Frustrating spins 1 on a triangle of triangles

All 9 sites have spin s = 1. H = Σ J Sᵢ·Sⱼ over 12 bonds:
J = 1 on 1–2, 1–3, 1–9, 3–4, 4–5, 4–6, 6–7, 7–8, 7–9
J = x on 2–3, 5–6, 8–9
As x rises from 0, bound the first point x* at which the ground state's total spin changes.

Bounds are rounded outwards (lower ones down, upper ones up), and the intercepts and slopes of the states' lines are rounded up. Percentages come from the printed bounds.

Write H = A + xB. For x ≤ 0, Lieb–Mattis applies to the sublattices {1,4,7} and {2,3,5,6,8,9}, of spins 3×1 = 3 and 6×1 = 6, so S = 3. Let E be the lowest energy with S = 3, and F that of the other 9 sectors. Certified diagonalization (0.5 s) gives, at x = 0:
S | multiplets | energy ≥ | slope ⟨B⟩ ≤
0 | 232 | −9.557 | 0.813
1 | 603 | −10.294 | 1.278
2 | 750 | −11.023 | 2.017
3 | 672 | −11.680 | 2.818
4 | 468 | −9.511 | 2.790
5 | 258 | −6.857 | 2.751
6 | 111 | −3.706 | 2.738
The 3 sectors left out have energy ≥ −0.011.

Split B into solvable pieces:
  S₂·S₃ ≥ −1×(1 + 1) = −2; likewise S₅·S₆ and S₈·S₉
So B ≥ −3×2 = −6. By Weyl, F ≥ −11.023 − 6x while E's state at x = 0 gives E ≤ −11.679 + 2.818x, so x* ≥ 0.656/8.818 ≥ 0.0743.

E and F are concave, so they lie above their chords and below their states' lines ⟨A⟩ + x⟨B⟩. The spin holds while one of E's lines is under F's chords, and has changed once one of F's lines is under E's chords. A coarse scan first finds the spin changed at x = 1, so start there.
x = 1: E ≥ −9.149 with line −8.406 − 0.742x, and F ≥ −11.277 (S = 0) with line −8.067 − 3.209x.
  −11.679 + 2.818x minus F's chord is −0.656 at 0 and 2.416 at 1, so x* ≥ 1×0.656/3.072 ≥ 0.21.
  −8.067 − 3.209x minus E's chord is 3.613 at 0 and −2.127 at 1, so x* ≤ 1×3.613/5.74 ≤ 0.63.
x = 0.5: E ≥ −10.303 with line −11.635 + 2.667x, and F ≥ −10.261 (S = 2) with line −10.784 + 1.049x.
  [0, 0.5] is safe: at worst, at 0.5, −10.301 < −10.261.
  −11.635 + 2.667x minus F's chord is −0.0405 at 0.5 and 2.309 at 1, so x* ≥ 0.5 + 0.5×0.0405/2.3495 ≥ 0.508.
  −10.784 + 1.049x minus E's chord is 0.0435 at 0.5 and −0.586 at 1, so x* ≤ 0.5 + 0.5×0.0435/0.6295 ≤ 0.535.
x = 0.55: E ≥ −10.1698 with line −11.622 + 2.6406x, and F ≥ −10.2103 (S = 2) with line −10.7387 + 0.961x.
  −11.622 + 2.6406x minus F's chord is −0.0407 at 0.5 and 0.04063 at 0.55, so x* ≥ 0.5 + 0.05×0.0407/0.08133 ≥ 0.5250.
  −10.7387 + 0.961x minus E's chord is 0.0448 at 0.5 and −0.04035 at 0.55, so x* ≤ 0.5 + 0.05×0.0448/0.08515 ≤ 0.5264.

So 0.5250 ≤ x* ≤ 0.5264. The width is 0.27% of the lower end, and Weyl's bound reached 14% of that end. To first order in x, S = 2 would cross at (−11.023 + 11.68)/(2.818 − 2.017) ≈ 0.820. Classical spins start to cant near 0.500. Further diagonalization finds a ground state with S = 2 at x = 0.528; S = 0 at x = 1, 1.5, 2, 3, 5 and 10.